Order of two Bloch levels at k = (0, 0, 1) in a face-centred orthorhombic lattice with space group F222

A particle in the infinite continuum has H = −∇² + V, with

V = −3 C₁ + 5 C₂ + 2 C₃
C₁ = cos x cos y cos z
C₂ = sin x sin y sin z
C₃ = cos 2y

The coordinates are the phases bᵢ·r of the conventional cell's reciprocal basis, so ∇² = ∂x² + 1.5∂y² + 2∂z², with energies in units of ħ²b₁²/2m. Reciprocal vectors G = (h, j, l) have integer entries that are all even or all odd, and |G|² = h² + 1.5j² + 2l².

At Bloch vector k = (0, 0, 1), sector A is even under (x, y, z) → (−x, −y, z), and odd under (−x, y, −z). Sector B is even under (−x, −y, z) and (−x, y, −z). Bound their lowest levels, E_A and E_B, and Δ = E_B − E_A.

Bounds are rounded outwards (lower ones down, upper ones up). Percentages and bounds on Δ come from the printed numbers.

Term by term V ≥ −(3×1 + 5×1 + 2×1) = −10, and subdividing the cell proves V ≥ v = −7.01.

Sector A has symmetrized waves of kinetic energy 2, 2.5, 6, …, of which nine are needed.

function | kinetic energy t | mean square
f₁ = sin z | 2 | 1/2
f₂ = sin x sin y | 2.5 | 1/4
f₃ = cos 2x sin z | 6 | 1/4
f₄ = cos 2y sin z | 8 | 1/4
f₅ = sin x sin y cos 2z | 10.5 | 1/8
f₆ = cos x cos y sin 2z | 10.5 | 1/8
f₇ = sin 2x sin 2y cos z | 12 | 1/8
f₈ = cos 2x cos 2y sin z | 12 | 1/8
f₉ = sin x sin 3y | 14.5 | 1/4

C₁f₁ = (1/2) f₆
C₂f₁ = (1/2) f₂ − (1/2) f₅
C₃f₁ = f₄
Vf₁ = 2.5 f₂ + 2 f₄ − 2.5 f₅ − 1.5 f₆
C₁f₂ = (1/4) f₇
C₂f₂ = (1/4) f₁ − (1/4) f₃ − (1/4) f₄ + (1/4) f₈
C₃f₂ = −(1/2) f₂ + (1/2) f₉
Vf₂ = 1.25 f₁ − f₂ − 1.25 f₃ − 1.25 f₄ − 0.75 f₇ + 1.25 f₈ + f₉

So f₁ has energy θ = 2, and squared couplings (after normalization) w₂ = 2.5²/2 = 3.125, w₄ = 2²/2 = 2, w₅ = 2.5²/4 = 1.5625 and w₆ = 1.5²/4 = 0.5625. Orthogonal to f₁ and f₂, H ≥ t + v ≥ 6 − 7.01 = −1.01. So E = −2.22 is a lower bound if the Schur complement of H − E on f₁ and f₂ is nonnegative. Each other function lowers that by at most the product of its couplings over t + v − E, which leaves 1/2 × [[a, b], [b, c]], with
a = 4.22 − 2/3.21 − 2.125/5.71 ≥ 3.224
c = 1.86 − 0.78125/1.21 − 0.78125/3.21 − 0.53125/7.21 − 0.5/9.71 ≥ 0.845
|b| = |1.25 + 1.25/3.21| ≤ 1.64
As a > 0 and ac ≥ b², E_A ≥ −2.22. From above, f₁ + u f₂ has energy (2 + 2.5 u + 0.75 u²)/(1 + 0.5 u²), and u = −1.6 gives E_A ≤ −0.03.

Sector B starts at t = 2, 2.5, 6, …, of which nine are needed.

function | t | mean square
g₁ = cos z | 2 | 1/2
g₂ = cos x cos y | 2.5 | 1/4
g₃ = cos 2x cos z | 6 | 1/4
g₄ = cos 2y cos z | 8 | 1/4
g₅ = cos x cos y cos 2z | 10.5 | 1/8
g₆ = sin x sin y sin 2z | 10.5 | 1/8
g₇ = cos 2x cos 2y cos z | 12 | 1/8
g₈ = sin 2x sin 2y sin z | 12 | 1/8
g₉ = cos x cos 3y | 14.5 | 1/4

C₁g₁ = (1/2) g₂ + (1/2) g₅
C₂g₁ = (1/2) g₆
C₃g₁ = g₄
Vg₁ = −1.5 g₂ + 2 g₄ − 1.5 g₅ + 2.5 g₆
C₁g₂ = (1/4) g₁ + (1/4) g₃ + (1/4) g₄ + (1/4) g₇
C₂g₂ = (1/4) g₈
C₃g₂ = (1/2) g₂ + (1/2) g₉
Vg₂ = −0.75 g₁ + g₂ − 0.75 g₃ − 0.75 g₄ − 0.75 g₇ + 1.25 g₈ + g₉

Here θ = 2, and w₂ = 1.5²/2 = 1.125, w₄ = 2²/2 = 2, w₅ = 1.5²/4 = 0.5625 and w₆ = 2.5²/4 = 1.5625. Keeping g₁ and g₂, with E = −1.16 below 6 − 7.01:
a = 3.16 − 2/2.15 − 2.125/4.65 ≥ 1.772
c = 2.33 − 0.28125/0.15 − 0.28125/2.15 − 0.53125/6.15 − 0.5/8.65 ≥ 0.18
|b| = |−0.75 + 0.75/2.15| ≤ 0.402
As a > 0 and ac ≥ b², E_B ≥ −1.16. From above, g₁ + u g₂ has energy (2 − 1.5 u + 1.75 u²)/(1 + 0.5 u²), and u = 0.73 gives E_B ≤ 1.46.

So far −1.13 ≤ Δ ≤ 3.68, which leaves the order open. Now let P project on a sector's n functions of least kinetic energy, listed above or not. Ritz's upper bound ignores the rest. Schur's lower bound keeps the couplings to them, but lowers V to −7.01 among them. Aronszajn's lowers W = V + 7.01 ≥ 0 to WP(PWP)⁻¹PW, and also bounds the second level, which Temple's inequality needs.

sector | n | Ritz (upper) | Schur | Aronszajn | Temple | (upper − best lower)/splitting | time
A | 1 | 2.00 | −5.00 | −4.55 | no bound | 343% | 3 ms
A | 3 | −0.18 | −1.81 | −1.47 | −2.92 | 68% | 3 ms
A | 7 | −0.70 | −1.03 | −0.98 | −1.34 | 15% | 4 ms
A | 18 | −0.8735 | −0.8820 | −0.8814 | −0.9180 | 0.41% | 4 ms
A | 42 | −0.879867 | −0.879918 | −0.879916 | −0.880407 | 0.0026% | 7 ms
A | 98 | −0.87991090 | −0.87991105 | −0.87991105 | −0.87991353 | 7.9×10⁻⁶% | 17 ms
B | 1 | 2.00 | −4.70 | −4.53 | no bound | 342% | 3 ms
B | 3 | 1.43 | −0.23 | 0.04 | −56.88 | 73% | 4 ms
B | 7 | 1.078 | 0.970 | 0.982 | 0.758 | 5.0% | 4 ms
B | 18 | 1.0343 | 1.0294 | 1.0297 | 0.9959 | 0.24% | 4 ms
B | 42 | 1.030826 | 1.030796 | 1.030796 | 1.030309 | 0.0016% | 7 ms

Hence 1.91070690 ≤ Δ ≤ 1.91073705, and A is lower. Among all the levels at this k (uncertified), E_A is band 1 and E_B is band 3.

First-order perturbation theory gives Δ = 0, missing the splitting. Second order gives 2 − 3.125/0.5 − 2/6 − 2.125/8.5 ≈ −4.833 for A, which is provably too low, by about 207% of |Δ|. For B it gives 2 − 1.125/0.5 − 2/6 − 2.125/8.5 ≈ −0.833, which is provably too low, by about 98% of |Δ|.

Against E_B ≈ 1.0308, at n = 7 the Ritz value, 1.0780, is 0.0472 too high and the Schur bound, 0.9706, is 0.0602 too low. The omitted part of the state has mean kinetic energy 14 and mean potential −0.7 (uncertified), where the bound assumes −7.01. Giving every omitted function the least of their kinetic energies, 12, makes the Schur bound 0.8978, which multiplies its error by 2.2. Using the floor −10 instead makes the Schur bound 0.7309, which multiplies its error by 5.0.